Bounding H² instead of H: a compass model in a field on an open chain of four sites

Each site has a spin ½ with Pauli matrices X, Y, Z, and a string is a product of these. Enclose the lowest eigenvalue E₀ of
  (a) H = −2X₁X₂ − 2Z₂Z₃ − X₃X₄ − Y₁ − Y₂ − Y₃ − Y₄
  (b) H = −4Z₁Z₂ − 4X₂X₃ − 4Z₃Z₄ − 2Y₁ − Y₂ − Y₃ − 2Y₄

Bounds are rounded outwards (lower ones down, upper ones up). Percentages come from the rounded numbers as printed.

(a) A sum Σ aP of mutually anticommuting strings squares to Σ a², so it is at least −√(Σ a²). Splitting the terms into such groups,
  −2X₁X₂ − Y₂ − 2Z₂Z₃ ≥ −√(4 + 1 + 4) = −3
  −X₃X₄ − Y₄ ≥ −√(1 + 1) = −√2
  −Y₁ − Y₃ ≥ −2 (term by term)
and E₀ ≥ −5 − √2 ≥ −6.4143.

In H², only commuting pairs leave cross terms:
  2(−2X₁X₂)(−X₃X₄) = 4X₁X₂X₃X₄
  2(−2X₁X₂)(−Y₃) = 4X₁X₂Y₃
  2(−2X₁X₂)(−Y₄) = 4X₁X₂Y₄
  2(−2Z₂Z₃)(−Y₁) = 4Y₁Z₂Z₃
  2(−2Z₂Z₃)(−Y₄) = 4Z₂Z₃Y₄
  2(−X₃X₄)(−Y₁) = 2Y₁X₃X₄
  2(−X₃X₄)(−Y₂) = 2Y₂X₃X₄
  2(−Y₁)(−Y₂) = 2Y₁Y₂
  2(−Y₁)(−Y₃) = 2Y₁Y₃
  2(−Y₁)(−Y₄) = 2Y₁Y₄
  2(−Y₂)(−Y₃) = 2Y₂Y₃
  2(−Y₂)(−Y₄) = 2Y₂Y₄
  2(−Y₃)(−Y₄) = 2Y₃Y₄
So H² = 13 + 4X₁X₂X₃X₄ + 4X₁X₂Y₃ + 4X₁X₂Y₄ + 4Y₁Z₂Z₃ + 4Z₂Z₃Y₄ + 2Y₁X₃X₄ + 2Y₂X₃X₄ + 2Y₁Y₂ + 2Y₁Y₃ + 2Y₁Y₄ + 2Y₂Y₃ + 2Y₂Y₄ + 2Y₃Y₄.

Grouping again,
  4Y₁Z₂Z₃ + 2Y₁Y₃ + 4X₁X₂Y₃ ≤ √(16 + 4 + 16) = 6
  2Y₁X₃X₄ + 2Y₁Y₄ ≤ √(4 + 4) = 2√2
  4X₁X₂X₃X₄ + 4X₁X₂Y₄ + 4Z₂Z₃Y₄ ≤ √(16 + 16 + 16) = 4√3
  2Y₂X₃X₄ + 2Y₂Y₄ ≤ √(4 + 4) = 2√2
  2Y₁Y₂ + 2Y₂Y₃ + 2Y₃Y₄ ≤ 6 (term by term)
Thus H² ≤ 25 + 4√2 + 4√3 and E₀ ≥ −6.1307.

For an upper bound, start from the state with Y₁ = Y₂ = Y₃ = Y₄ = 1. With c = cos θ and s = sin θ, U = exp(iθG/2) has U†PU = cP + i·sPG if P anticommutes with G. Apply U in turn for
  G = X₁Z₂, c₁ = 21/29, s₁ = 20/29
  G = Z₂X₃, c₂ = 4/5, s₂ = −3/5
  G = Z₃X₄, c₃ = 12/13, s₃ = 5/13
Only products of the fixed strings have nonzero means in the starting state, so ⟨X₁X₂⟩ = s₁c₂ = 16/29, ⟨Z₂Z₃⟩ = −s₂ = 3/5, ⟨X₃X₄⟩ = c₂s₃ = 4/13, ⟨Y₁⟩ = c₁ = 21/29, ⟨Y₂⟩ = c₁c₂ = 84/145, ⟨Y₃⟩ = c₂c₃ = 48/65, ⟨Y₄⟩ = c₃ = 12/13. This gives ⟨H⟩ = −2·(16/29) − 2·(3/5) − 4/13 − 21/29 − 84/145 − 48/65 − 12/13 ≤ −5.5761.

Hence −6.1307 ≤ E₀ ≤ −5.5761, a gap of 9.9% of the trial energy's depth below the spectrum's mean (at 0). Numerically (uncertified) E₀ ≈ −5.6539, so the lower bound has 86% of the slack.

(b) Grouping the terms,
  −4Z₁Z₂ − Y₂ − 4X₂X₃ ≥ −√(16 + 1 + 16) = −√33
  −4Z₃Z₄ − 2Y₄ ≥ −√(16 + 4) = −2√5
  −2Y₁ − Y₃ ≥ −3 (term by term)
and E₀ ≥ −3 − 2√5 − √33 ≥ −13.2167.

The cross terms are
  2(−4Z₁Z₂)(−4Z₃Z₄) = 32Z₁Z₂Z₃Z₄
  2(−4Z₁Z₂)(−Y₃) = 8Z₁Z₂Y₃
  2(−4Z₁Z₂)(−2Y₄) = 16Z₁Z₂Y₄
  2(−4X₂X₃)(−2Y₁) = 16Y₁X₂X₃
  2(−4X₂X₃)(−2Y₄) = 16X₂X₃Y₄
  2(−4Z₃Z₄)(−2Y₁) = 16Y₁Z₃Z₄
  2(−4Z₃Z₄)(−Y₂) = 8Y₂Z₃Z₄
  2(−2Y₁)(−Y₂) = 4Y₁Y₂
  2(−2Y₁)(−Y₃) = 4Y₁Y₃
  2(−2Y₁)(−2Y₄) = 8Y₁Y₄
  2(−Y₂)(−Y₃) = 2Y₂Y₃
  2(−Y₂)(−2Y₄) = 4Y₂Y₄
  2(−Y₃)(−2Y₄) = 4Y₃Y₄
So H² = 58 + 32Z₁Z₂Z₃Z₄ + 8Z₁Z₂Y₃ + 16Z₁Z₂Y₄ + 16Y₁X₂X₃ + 16X₂X₃Y₄ + 16Y₁Z₃Z₄ + 8Y₂Z₃Z₄ + 4Y₁Y₂ + 4Y₁Y₃ + 8Y₁Y₄ + 2Y₂Y₃ + 4Y₂Y₄ + 4Y₃Y₄.

Grouping again,
  16Y₁X₂X₃ + 4Y₁Y₃ + 16Y₁Z₃Z₄ ≤ √(256 + 16 + 256) = 4√33
  8Z₁Z₂Y₃ + 4Y₂Y₄ ≤ √(64 + 16) = 4√5
  32Z₁Z₂Z₃Z₄ + 16Z₁Z₂Y₄ + 16X₂X₃Y₄ ≤ √(1024 + 256 + 256) = 16√6
  8Y₂Z₃Z₄ + 8Y₁Y₄ ≤ √(64 + 64) = 8√2
  4Y₁Y₂ + 2Y₂Y₃ + 4Y₃Y₄ ≤ 10 (term by term)
Thus H² ≤ 68 + 8√2 + 4√5 + 16√6 + 4√33 and E₀ ≥ −12.265.

For an upper bound, start from the state with Y₁ = Y₂ = Y₃ = Y₄ = 1. Apply U in turn for
  G = X₂Z₃, c₁ = 3/5, s₁ = 4/5
  G = X₁Z₂, c₂ = 4/5, s₂ = −3/5
  G = Z₃X₄, c₃ = 4/5, s₃ = −3/5
Then ⟨Z₁Z₂⟩ = −s₂ = 3/5, ⟨X₂X₃⟩ = s₁c₂c₃ = 64/125, ⟨Z₃Z₄⟩ = −s₃ = 3/5, ⟨Y₁⟩ = c₂ = 4/5, ⟨Y₂⟩ = c₁c₂ = 12/25, ⟨Y₃⟩ = c₁c₃ = 12/25, ⟨Y₄⟩ = c₃ = 4/5. This gives ⟨H⟩ = −4·(3/5) − 4·(64/125) − 4·(3/5) − 2·(4/5) − 12/25 − 12/25 − 2·(4/5) = −11.008.

Hence −12.265 ≤ E₀ ≤ −11.008, a gap of 11% of the trial energy's depth below the spectrum's mean (at 0). Numerically E₀ ≈ −11.2328, so the lower bound has 82% of the slack.